Temple's bound by hand for the lowest Pᵉ level of charges −1, −1, +5 with masses 3, 1, ∞

Particles 1, 2 and 3 have charges −1, −1, +5 and masses 3, 1, ∞, and move in continuous space. With ħ = 1,
H = p₁²/6 + p₂²/2 − 5/r₁ − 5/r₂ + 1/r₁₂,
where r₁ and r₂ are measured from particle 3.
The Pᵉ sector has L = 1 and even parity. It has no s orbitals, so its continuum starts at E∞ = −9.375, the 2p energy of the pair (1, 3). Enclose its lowest level E₁ with a single exponential, relative to the binding energy B = E∞ − E₁.

Bounds are rounded outwards (lower ones down, upper ones up). Gaps and the final percentages come from the printed numbers.

The next level. Removing the positive term 1/r₁₂ lowers the first levels to −12.5 (2p2p), −10.7638… (2p3p) and −10.1562… (2p4p). On 2p2p and 2p3p, r₁₂ has the matrix D ≈ [1.063, −0.3394; −0.3394, 2.529], and by Cauchy–Schwarz 1/r₁₂ is at least the operator that is D⁻¹ on them and 0 elsewhere (Bazley's projection). Adding D⁻¹ to their energies gives [−11.5172, 0.1319; 0.1319, −10.3507], with eigenvalues −11.532 and −10.336. 2p4p and the higher states stay put, so, rounding down, E₂ ≥ −10.34. With no level in between, (H − E₁)(H + 10.34) ≥ 0, which is Temple's E₁ ≥ ⟨H⟩ − σ²/(−10.34 − ⟨H⟩) for a state with ⟨H⟩ < −10.34 and variance σ².

An uncorrelated function. Take φ = A exp(−7.5r₁ − 2.1r₂), with wⱼ = xⱼ + iyⱼ, A = w₁z₂ − z₁w₂ and θᵢ the angle at particle i:
Hφ/φ = −11.58 − 0.8/r₂ + 1/r₁₂.
Here ⟨1/r₂⟩ = 1.05 and ⟨1/r₁₂⟩ ≈ 0.9844609, so ⟨H⟩ ≈ −11.58000 − 0.84000 + 0.98446 = −11.43554, which rounds up to −11.4355. Also ⟨1/r₁₂²⟩ ≈ 1.247940, ⟨1/r₂²⟩ = 1.47 and ⟨1/(r₂r₁₂)⟩ ≈ 1.298765. The covariances of 1/r₂ and 1/r₁₂ are
[0.36750, 0.26508; 0.26508, 0.27878].
Weighted by the coefficients in Hφ/φ, the diagonal gives 0.23520 + 0.27878 and the cross terms −0.42413, so σ² ≈ 0.08985. Subtracting 0.08985/1.0955 gives −11.5176 ≤ E₁ ≤ −11.4355.

A correlated function. Take φ = A exp(−7.5r₁ − 2.3r₂ + 0.15r₁₂):
Hφ/φ = −12.035 − 0.4/r₂ + 0.6/r₁₂ + 0.375 cos θ₁ + 0.345 cos θ₂.
Here ⟨1/r₂⟩ ≈ 1.07989, ⟨1/r₁₂⟩ ≈ 1.00004, ⟨cos θ₁⟩ ≈ 0.286678 and ⟨cos θ₂⟩ ≈ 0.934821, so ⟨H⟩ ≈ −12.03500 − 0.43196 + 0.60002 + 0.10750 + 0.32251 = −11.43693, which rounds up to −11.4369. The covariances of 1/r₂, 1/r₁₂, cos θ₁ and cos θ₂ are
[0.393, 0.274, 0.0731, −0.0415; 0.274, 0.283, −0.0100, −0.0326; 0.0731, −0.0100, 0.185, −0.00869; −0.0415, −0.0326, −0.00869, 0.0117].
Weighted by the coefficients in Hφ/φ, the diagonal gives 0.0629 + 0.1019 + 0.0260 + 0.0014 and the cross terms −0.1622, so σ² ≈ 0.0300. Subtracting 0.0300/1.0969 gives −11.4643 ≤ E₁ ≤ −11.4369.

For scale, a separate calculation with 91 Hylleraas terms gives −11.440994 ≤ E₁ ≤ −11.440971, whose upper end gives B ≈ 2.07. These are several choices of exp(−αr₁ − βr₂ + γr₁₂), some tuned on a coarse grid:
choice | α, β, γ | E₁ ≤ | σ² | E₁ ≥ | gap/B
hydrogenic | 7.5, 2.5, 0 | −11.3537 | 0.366 | −11.715 | 0.17
tuned for ⟨H⟩ at γ = 0 | 7.5, 2.1, 0 | −11.4355 | 0.08985 | −11.5176 | 0.040
tuned for Temple at γ = 0 | 7.5, 2.1, 0 | −11.4355 | 0.08985 | −11.5176 | 0.040
tuned for ⟨H⟩ | 7.5, 2.2, 0.1 | −11.4390 | 0.0360 | −11.4718 | 0.016
tuned for Temple | 7.5, 2.3, 0.15 | −11.4369 | 0.0300 | −11.4643 | 0.013
exact cusps | 7.5, 2.5, 0.375 | −11.4242 | 0.154 | −11.567 | 0.069

One more term, ψ = (1 + t f) A exp(−7.5r₁ − 2.3r₂ + 0.15r₁₂), with t chosen for the lower bound:
f | t | E₁ ≤ | σ² | E₁ ≥ | gap/B
r₁₂² | −0.012 | −11.4346 | 0.0306 | −11.4626 | 0.014
r₁r₂ cos θ₃ | 0.043 | −11.4374 | 0.0247 | −11.4600 | 0.011
(r₁ − r₂)² | 0.0095 | −11.4380 | 0.0279 | −11.4635 | 0.012
r₂² | 0.047 | −11.43896 | 0.02524 | −11.4620 | 0.011
The table leaves out f = r₁₂, r₁r₂, r₁, r₂ and (r₁₂ − r₂), each of which removes under 3% of the lower bound's error. For f = r₁r₂ cos θ₃, in Lehmann's form, E₁ ≥ −10.34 + ‖(H + 10.34)ψ‖²/⟨ψ|H + 10.34|ψ⟩ ≈ −10.34 − (1.2332 − 0.21422t + 2.2665t²)/(1.0969 + 0.0067406t − 0.28747t²), which at t = 0.043 is at least −11.4600.

Measured from −11.440971, that function's upper bound is 0.17% of B higher and its lower bound 0.92% lower, against 51% without repulsion. Bazley's small matrix itself gives E₁ ≥ −11.54, which is 4.8% lower.